Borromean windows of AABC and its parts, in soft-core wells

Particles move in the three-dimensional continuum at zero total momentum, with H = Σkᵢpᵢ² + gΣxᵢⱼ v(rᵢⱼ), p = −i∇ and v(r) = 4 exp(−(r/0.3)²) − exp(−r²). Here k = ħ²/2m is 1/10 for A, 1/5 for B and 1 for C, and x is 0.53 for AA, 1 for AB, 2.6 for AC and 3.2 for BC. Like particles are bosons. For AAB, AAC, ABC and AABC, numbered as written, bound the critical g above which H has negative spectrum. Which can be bound while none of their parts is?

Bounds are rounded outwards (lower ones down, upper ones up), which can only narrow a proved window. The table's ratios come from the printed bounds, and are also rounded outwards.

Counting nodes at zero energy shows that p² + gv first binds at g₀ ∈ [3.2572, 3.2573]. So a pair binds at g₀(kᵢ + kⱼ)/x, which is in [1.229, 1.230] for AA, [0.977, 0.978] for AB, [1.378, 1.379] for AC and [1.221, 1.222] for BC.
If the kinetic energy T is at least Σaᵢⱼpᵢⱼ², with each pᵢⱼ conjugate to rᵢⱼ, then H ≥ 0 for g ≤ g₀ min(a/x). The naive shares (kᵢ + kⱼ)/(number of bodies − 1) drop each pair's overall motion, and Hall and Post's (kᵢ + kⱼ)(mᵢ + mⱼ)/Σm do not. Better still, take a simplex with squared edges Dᵢⱼ, put (Dⱼₗ − Dᵢₗ)/2Dᵢⱼ of each spectator's pₗ into pᵢⱼ, match T whenever pᵢ = −pⱼ and the rest vanish, and tune D until a is nearly proportional to x. Shares and their equations are exact rationals, used unrounded, and decimals of a/x are rounded down. In the other direction, a trial state has negative energy above g = ⟨T⟩/⟨−Σxv⟩.

AAB. For AA and AB, the naive a/x = (0.1886, 3/20) gives 0.488, and Hall and Post's (0.3018, 0.1800) gives 0.586. Edges D₁₂ = 11 and D₁₃ = 12 give p₁₂ = (p₁ − p₂)/2 and p₁₃ = (p₁ − p₃)/2 + (1/24)p₂. Matching needs
a₁₂ + 0.4201 a₁₃ ≈ 0.2
(1/4) a₁₂ + 1.2934 a₁₃ ≈ 0.3
so T ≈ 0.1116 p₁₂² + 0.2104 (p₁₃² + p₂₃²). Now a/x ≥ (0.2105, 0.2103), and nothing binds up to 0.684.

AAC. For AA and AC, the naive a/x = (0.1886, 0.2115) gives 0.614, and Hall and Post's (0.3593, 0.2216) gives 0.721. Edges D₁₂ = 11 and D₁₃ = 25 give p₁₂ = (p₁ − p₂)/2 and p₁₃ = (p₁ − p₃)/2 + (7/25)p₂. Matching needs
a₁₂ + 0.0968 a₁₃ = 0.2
(1/4) a₁₂ + 1.6084 a₁₃ = 1.1
so T ≈ 0.1358 p₁₂² + 0.6628 (p₁₃² + p₂₃²). Now a/x ≥ (0.2563, 0.2549), and nothing binds up to 0.830.

ABC. For AB, AC and BC, the naive a/x = (3/20, 0.2115, 3/16) gives 0.488, and Hall and Post's (9/32, 0.2908, 0.1406) gives only 0.457. Edges D₁₂ = 38, D₁₃ = 85 and D₂₃ = 88 give p₁₂ = (p₁ − p₂)/2 + (3/76)p₃, p₁₃ = (p₁ − p₃)/2 + (5/17)p₂ and p₂₃ = (p₂ − p₃)/2 + (47/176)p₁. Matching needs
a₁₂ + 0.0424 a₁₃ + 0.0543 a₂₃ ≈ 0.3
0.2121 a₁₂ + a₁₃ + 0.5884 a₂₃ ≈ 1.1
0.2910 a₁₂ + 0.6306 a₁₃ + a₂₃ ≈ 1.2
so T ≈ 0.2336 p₁₂² + 0.6112 p₁₃² + 0.7466 p₂₃². Now a/x ≥ (0.2335, 0.2350, 0.2333), and nothing binds up to 0.759.

AABC. For AA, AB, AC and BC, the naive a/x = (0.1257, 1/10, 0.1410, 1/8) gives 0.325, and Hall and Post's (0.2902, 0.1730, 0.1789, 0.08653) gives only 0.281. Edges D₁₂ = 68, D₁₃ = 76, D₁₄ = 162 and D₃₄ = 168 give p₁₂ = (p₁ − p₂)/2, p₁₃ = (p₁ − p₃)/2 + (1/19)p₂ + (3/76)p₄, p₁₄ = (p₁ − p₄)/2 + (47/162)p₂ + (23/81)p₃ and p₃₄ = (p₃ − p₄)/2 + (43/168)(p₁ + p₂). Matching needs
a₁₂ + 0.4003 a₁₃ + 0.0881 a₁₄ ≈ 0.2
(1/4) a₁₂ + 1.3054 a₁₃ + 0.0467 a₁₄ + 0.0596 a₃₄ ≈ 0.3
(1/4) a₁₂ + 0.2123 a₁₃ + 1.6243 a₁₄ + 0.5715 a₃₄ ≈ 1.1
0.5821 a₁₃ + 1.2292 a₁₄ + a₃₄ ≈ 1.2
so T ≈ 0.09220 p₁₂² + 0.1710 (p₁₃² + p₂₃²) + 0.4467 (p₁₄² + p₂₄²) + 0.5514 p₃₄². Now a/x ≥ (0.1739, 0.1710, 0.1717, 0.1723), and nothing binds up to 0.556.

Sums of correlated Gaussians (their number and time in brackets) give upper bounds. The last column is the critical g relative to the g at which one of the cluster's pairs first binds, so it is at most 1.
cluster | critical g ≥ | ≤, small basis | ≤, large basis | ratio
AAB | 0.684 | 0.824 (8, 0.1 s) | 0.816 (32, 0.9 s) | [0.699, 0.836]
AAC | 0.830 | 0.999 (8, 0.1 s) | 0.992 (32, 1.1 s) | [0.674, 0.808]
ABC | 0.759 | 0.927 (8, 0.09 s) | 0.908 (32, 0.4 s) | [0.776, 0.930]
AABC | 0.556 | 0.716 (10, 0.2 s) | 0.707 (48, 5.2 s) | [0.568, 0.724]
AAB is bound with no bound part for 0.816 < g ≤ 0.977. AAC is bound with no bound part for 0.992 < g ≤ 1.229. ABC is bound with no bound part for 0.908 < g ≤ 0.977. AABC has negative spectrum before any pair does, but AAB is only excluded up to 0.684, so which of them binds first is undecided.